Finite-size gap criteria for a 4-state chain with a matrix-product ground state

On an infinite chain with the states |0⟩, |1⟩, |2⟩, |3⟩, Ω has amplitudes ⋯A(s₁)A(s₂)⋯, where
A(0) = [[0,1], [1,0]]
A(1) = [[0,1], [2,0]]
A(2) = [[2,0], [0,2]]
A(3) = [[0,0], [0,3]]
In H = Σhᵢ, each h projects 2 adjacent sites on the kernel of their density matrix in Ω. Bound the bulk gap Δ.

All bounds are rounded outwards (lower ones down, upper ones up). The percentage width comes from the printed bounds, as does the percentage after “at least”, which is rounded down.

The entries of A(s₁)A(s₂) give the 2-site states that occur in Ω:
(1,1): |00⟩ + 2|01⟩ + |10⟩ + 2|11⟩ + 4|22⟩
(1,2): 2|02⟩ + 3|03⟩ + 2|12⟩ + 3|13⟩ + 2|20⟩ + 2|21⟩
(2,1): 2|02⟩ + 4|12⟩ + 2|20⟩ + 4|21⟩ + 3|30⟩ + 6|31⟩
(2,2): |00⟩ + |01⟩ + 2|10⟩ + 2|11⟩ + 4|22⟩ + 6|23⟩ + 6|32⟩ + 9|33⟩
They span 4 of 16 dimensions. Products of length 1 span all 2×2 matrices and 2 sites have exactly 4 zero-energy states. So on any longer stretch those differ only by their end indices, and Ω is the infinite chain's only one. The range of h is the orthogonal complement, spanned by these vectors:
|23⟩ − |32⟩; |00⟩ − |01⟩ − |10⟩ + |11⟩; |00⟩ + |01⟩ + |10⟩ − |22⟩; |00⟩ − |01⟩ − |10⟩ − |11⟩ + |22⟩; |01⟩ − 2|10⟩ − |23⟩ + |33⟩; |01⟩ − 2|10⟩ + |23⟩ + |32⟩ − |33⟩
|02⟩ − |20⟩; |03⟩ − |13⟩; |12⟩ − |21⟩; 2|30⟩ − |31⟩; |02⟩ − |03⟩ − |13⟩ + 2|20⟩ − |31⟩; |03⟩ − 2|12⟩ + |13⟩ − |21⟩ + 2|31⟩

H² is H plus anticommutators, and only those of overlapping terms can be negative. Projectors obey {h₁,h₂} ≥ −c(h₁ + h₂), where c² is the largest eigenvalue x < 1 of h₁h₂. Its distinct blocks with such an x above 0:
On the 32 states connected to |000⟩ h₁ and h₂ have ranks 24 and 24; x = 0.6067
On the 32 states connected to |002⟩ h₁ and h₂ have ranks 24 and 24; x = 0.4935
So c ≤ 0.779: H² ≥ (1 − 2c)H has coefficient −0.558 and fails.

Finite-size criteria. Let εₘ be the least nonzero level of m consecutive terms. Here ε₄ ≥ 0.1271, so for weights wⱼ the translates of (Σwⱼhⱼ)² sum to at least ε₄(Σwⱼ)²H/4, by Cauchy–Schwarz. That sum counts the products of terms n apart with weight qₙ = Σwⱼwⱼ₊ₙ. Compared with q₁H², it lacks only products of commuting terms, which are ≥ 0, and h² = h bounds its excess.
Knabe's flat weights: w = (1, 1, 1, 1), q = (4, 3, 2, 1), so 3H² + H ≥ (4²/4)·0.1271H, which is empty unless ε₄ > 1/4.
Gosset and Mozgunov's j(m + 1 − j): w = (2, 3, 3, 2), q = (26, 21, 12, 4), so 21H² + 5H ≥ (10²/4)·0.1271H, which is empty unless ε₄ > 1/5.

The transfer map E(X) = ΣA(s)XA(s)ᵀ is [[4,2], [5,13]] on X₁₁,X₂₂ and [[4,3], [3,4]] on X₁₂,X₂₁. From (x − 1)(x − 3)(x − 7)(x − 14) = 0 its top eigenvalue is λ = 14, with left eigenvector L = diag(1, 2) and right R = diag(1, 5). The next in modulus is 7, so the correlation length is 1.44.

One site has density matrix [[7,9,0,0], [9,13,0,0], [0,0,44,60], [0,0,60,90]]/154. A single mode Σₓe^(ikx)(Oₓ − ⟨O⟩)Ω is orthogonal to Ω, so Δ is at most its energy f/S, where f and S are the Fourier sums over all x of ⟨O₀†HOₓ⟩ and of the connected Cₓ = ⟨O₀†Oₓ⟩. Cₓ and S come from unrounded values. The 9 best distinct bounds from the |s⟩⟨t|, with k the best multiple of π/2 or π/3 for each O:
O | ⟨O⟩ | C₀, C₁, C₂ | f | k | S | Δ ≤
|1⟩⟨1| | 13/154 | 0.0773, 45/3388, 0.00285 | 0.1064 + 0.003407 cos k | 0 | 0.1111 | 0.989
|1⟩⟨2| | 0 | 2/7, 13/539, 59/3773 | 0.3027 − 0.01382 cos k | 0 | 398/1001 | 0.727
|1⟩⟨3| | 0 | 45/77, 0, 135/7546 | 0.5903 − 0.09424 cos k | 0 | 0.6615 | 0.750
|2⟩⟨0| | 0 | 1/22, 1/77, 61/7546 | 0.05685 − 0.0001944 cos k | 0 | 0.1043 | 0.544
|2⟩⟨1| | 0 | 13/154, 13/539, 59/3773 | 0.1056 − 0.001782 cos k | 0 | 393/2002 | 0.529
|3⟩⟨0| | 0 | 1/22, 0, 0.00895 | 0.03456 − 0.01095 cos k | 0 | 107/1274 | 0.282
|3⟩⟨1| | 0 | 13/154, 0, 135/7546 | 0.06418 − 0.01910 cos k | 0 | 0.1615 | 0.280
|3⟩⟨2| | 30/77 | 794/5929, 90/5929, 0.00325 | 0.1572 − 0.01292 cos k | 0 | 0.1726 | 0.836
|3⟩⟨3| | 45/77 | 0.243, 0.0342, 0.00732 | 0.2942 − 0.06807 cos k | 0 | 0.3298 | 0.686
Optimizing a plane wave of one tensor B that replaces the A's on 1, 2, 3, 4 sites (12, 48, 192, 768 parameters, 4 s) gives Δ ≤ 0.0707, 0.0701, 0.0699, 0.0698 at k = 0.

The lower bounds from each length follow, but no length makes a finite-size criterion positive. A semidefinite program also finds a γ for which H² − γH splits into positive m-term pieces and positive distant products, so Δ ≥ γ.
m | largest matrix | εₘ ≥ | unknowns in the program | γ | seconds
2 | 32 | 0.2211 | 42 | fails (≈ −0.081) | 0.04
3 | 128 | 0.1581 | 930 | 0.0556 | 1
4 | 512 | 0.1271 | – | not run | 0.4

So 0.0556 ≤ Δ ≤ 0.0698, a width of 20% of the upper bound. The level ε₄ exceeds Δ by at least 82%.

Multiplying A(1) by t and rebuilding h gives these brackets, from γ on 3 terms and B on 3 sites:
t | correlation length | Δ
1/3 | 1.08 | 0.0211 to 0.0774
1/2 | 1.14 | 0.0522 to 0.0800
1 | 1.44 | 0.0556 to 0.0699
2 | 2.73 | 0.0261 to 0.0311
3 | 4.86 | 0.00945 to 0.0119